The mixture A₅B in a three-dimensional trap, with Coulomb forces

Five bosons A of mass 1 and one particle B of mass 2 move in ℝ³, each with p²/2m + ½mx² (ħ = ω = 1). A pair at distance r has V = 0.5/r for AA and V = 0.5/r for AB. E is the ground-state energy.

Bounds, including those on the pairs' levels, are rounded outwards (lower ones down, upper ones up). The gap and its percentage come from the printed numbers.

The total mass is 5 + 2 = 7. Post's identity makes H − 3/2 a sum of pair terms ½wp² + ½kr² + V, with k = mm′/7 and w = (m + m′)²/(7mm′). Bazley's projection certifies their levels.
pair | number | k | w | √(wk) | first order | level ≥
AA | 10 | 1/7 | 4/7 | 0.2857 | 0.4286 + 0.3989 | 0.7736
AB | 5 | 2/7 | 9/14 | 0.4286 | 0.6429 + 0.4607 | 1.0531
So E ≥ 1.5 + 10 × 0.7736 + 5 × 1.0531 = 14.5015.

The internal kinetic energy of A₅ can be reshared, since any normalized mix of pᵢ − P/N, pⱼ − P′/N′ and two species' relative momentum is conjugate to r, with P and P′ their total momenta. A share s from N bosons of total mass M gives like pairs w = 4s/M, and n unlike pairs √w = Σ√(s(N − 1)²/Mn) + √((M + M′)²/7MM′n). A gives 0.69 (was 5/7) to AA and 0.31 (was 2/7) to AB (0.28 s to optimize).
pair | w, rounded down | √(wk) | first order | level ≥
AA | 0.69 × 4/5 ≥ 0.55200 | 0.2808 | 0.4212 + 0.4024 | 0.7682
AB | [√(0.31 × 16/25) + √(7/50)]² ≥ 0.67172 | 0.43809 | 0.6571 + 0.4556 | 1.0642
Now E ≥ 1.5 + 10 × 0.7682 + 5 × 1.0642 = 14.5030.

From above take exp(−½Σar²), with a = 0.097 for AA and 0.21 for AB. A pair has ⟨r²⟩ = (3/2)R and ⟨1/r⟩ = 2/√(πR), where R is its resistance in a network of conductances a. Modes within A have stiffness 5 × 0.097 + 1 × 0.21 = 0.695. Energies are rounded up.
pair | R | (3/4)a(1/m + 1/m′) | (3/4)kR | ⟨V⟩ | all such pairs
AA | 2/0.695 ≈ 2.878 | 0.1455 | 0.3084 | 0.3326 | 7.8650
AB | (4/5)/0.695 + 1/1.050 ≈ 2.1035 | 0.2363 | 0.4508 | 0.3891 | 5.3810
With the centre of mass, E ≤ 14.7460.

So 14.5030 ≤ E ≤ 14.7460. The gap 0.2430 is 4.6% of the trial state's Σ|⟨V⟩| = 5.27, and resharing gained little. Gaussians of the unrounded widths overshoot the reshared levels by totals of 0.1667 for AA and 0.0760 for AB, leaving 0.0003 for the trial state's extra kinetic energy and rounding.

Scaling every V gives:
V for AB | A's share to AB | Post | reshared | upper
0.1/r | 0.29 | 10.220 | 10.220 | 10.234
2/r | 0.29 | 26.320 | 26.320 | 28.273